Bosons with pair hopping on the square lattice with diagonals at filling 1

Each site of the infinite square lattice with diagonals (both diagonals of every square are bonds) holds any number of bosons, n = b†b. A site has 4 side bonds and 4 diagonal bonds.
H = −Σ_side K_ij − ½ Σ_diagonal K_ij + Σ u_i, with K_ij = b_i†b_j + (1/3)b_i†²b_j² + h.c. and u = 6n(n − 1).
Bound e, the lowest energy per site at mean density ⟨n⟩ = 1.

Bounds and percentage ranges are rounded outwards (lower ends down, upper ends up). Gaps and other percentages come from the printed numbers.

Anderson's bound writes H as a sum of overlapping cluster Hamiltonians h, each at least its lowest level. Single bonds need no chemical potential here. Each h conserves N = Σ n, so small N can be diagonalized (levels at or near the minimum are rounded down, to certified floors). For the tail of large N, h is bounded by a sum of one-site floors, since K_ij ≤ κ_i + κ_j with κ = (2/3)n + (1/3)n².
A side bond has h = −K₁₂ + (1/6)(u₁ + u₂). On |1, 1⟩, |2, 0⟩ (symmetrized) it is [0, −2; −2, 4/3]. For N = 0…3 the lowest levels are 0, −1, −1.4416, −1.163. For whole n the floor is (2/3)n² − (5/3)n ≥ 0.6n − 28/15 on each end, so h ≥ 0.6N − 56/15, which is at least −1.3334 from N = 4 on.
A diagonal bond has 1/2 times the h of a side bond.
So e ≥ 2 × (−1.4416) + 2 × (−0.7208) ≥ −4.325.

For the star of bonds around a site, let h be 0.54u − 0.42n at the centre, plus the mean of 0.31u + 0.12n − 2K over its 4 side neighbours, plus the mean of 0.15u + 0.14n − K over its 4 diagonal neighbours. For N = 0…11 the lowest levels are 0, −1.335, −1.968, −2.427, −2.774, −3.036, −3.226, −3.352, −3.416, −3.416, −3.351, −3.219, and none is below −3.022 from there to N = 21. For whole n the floor is 2.24n² − 5.66n ≥ 0.6n − 4.02 on the centre, (179/600)n² − (461/600)n ≥ 0.6n − 463/300 on each of 4 tips and (17/120)n² − (107/300)n ≥ 0.6n − 1.595 on each of 4 tips, so h ≥ 0.6N − 1243/75, which is at least −3.3734 from N = 22 on. The stars add up to H with u replaced by u − 0.16n, so e ≥ 0.16 − 3.416 ≥ −3.256.

Trial states bound e from above. The best Gutzwiller product of one-site states that was found has probabilities P(0), P(1), … ≈ 0.249, 0.538, 0.182, 0.028, 0.003, <0.001, … with |⟨b⟩| = 0.95. From its unrounded amplitudes, on-site energy 3.439 and hopping −6.408 give e ≤ −2.969. Products of clusters of 2 sites, holding 1/4 of the side bonds, give −2.980. Those of 3 sites, holding 1/3 of the side bonds and 1/6 of the diagonal bonds, give −2.988. Those of 4 sites, holding 1/2 of the side bonds and 1/4 of the diagonal bonds, give −3.000.

In the table, a cluster's bonds first have equal weights within a class, each with its share of its ends. Then each u, n and bond gets its own weight. The chemical potential is optimized for every entry. Sectors up to the listed N are certified one by one, on symmetric states, which hold the lowest level by Perron–Frobenius. A 4-clique is four mutually bonded sites, and also counts as two triangles on one bond. Gaps from the reweighted bounds to −3.000 are relative to T = 6.39, the size of the hopping energy in the cluster product.
clusters | sites | N ≤ | states in the largest sector | e ≥ (equal) | e ≥ (reweighted) | gap | seconds
bonds | 2, 2 | 24 | 13 | −4.325 | −4.325 | 21% | 0.1
triangles | 3 | 7 | 20 | −3.843 | −3.843 | 13% | 0.05
4-cliques | 4 | 8 | 29 | −3.612 | −3.612 | 9.6% | 0.03
two triangles on one bond | 4, 4, 4 | 8 | 95 | −3.618 | −3.612 | 9.6% | 0.3
stars | 9 | 21 | 35994 | −3.261 | −3.256 | 4.0% | 19

Once averaged over the lattice's symmetries, a state has the same ⟨n⟩, ⟨u⟩ and ⟨K⟩ throughout each class, and reweighting exploits that. The optimum of the equally weighted stars has these uncertified averages:
part | averages | its best share of the class's u or K
α: 1 site of degree 8 | ⟨n⟩ = 1.00, ⟨u⟩ = 3.24 | 0.54
β: 4 sites of degree 1 | ⟨n⟩ = 1.01, ⟨u⟩ = 3.10 | 0.31
γ: 4 sites of degree 1 | ⟨n⟩ = 0.99, ⟨u⟩ = 2.93 | 0.15
4 side bonds α–β | ⟨K⟩ = 2.15 | 1.00
4 diagonal bonds α–γ | ⟨K⟩ = 2.09 | 1.00
After reweighting, ⟨u⟩ = 3.15 on sites, ⟨K⟩ = 2.15 on side bonds and ⟨K⟩ = 2.11 on diagonal bonds. Leaving the weights of n or of u unoptimized gives −3.259 or −3.261. With all weights free, also making equivalent sites agree on every P(n) up to n = 4 adds nothing visible. At the reweighted optimum (−3.256) the 9-site cluster has N = 9, and P(n) ≈ 0.234, 0.558, 0.183, 0.023, 0.002, <0.001, … on a site of degree 8, against 0.246, 0.542, 0.182, 0.027, 0.003, <0.001, … in the cluster product. Thus −3.256 ≤ e ≤ −3.000, and the Gutzwiller bound is too high by 0.48% to 4.5% of T.

With the hopping scaled by s, using reweighted 4-cliques:
s | e ≥ | Gutzwiller e ≤ | its largest |⟨b⟩|
1/4 | −0.169 | 0.000 | 0
1/2 | −0.862 | −0.312 | 0.74
3/4 | −2.094 | −1.469 | 0.90
5/4 | −5.267 | −4.641 | 0.98
As e is concave in s, the true hopping energy at s = 1 is at least (−5.267 + 3)/0.25 = −9.068 and at most (−3 + 0.862)/0.5 = −4.276.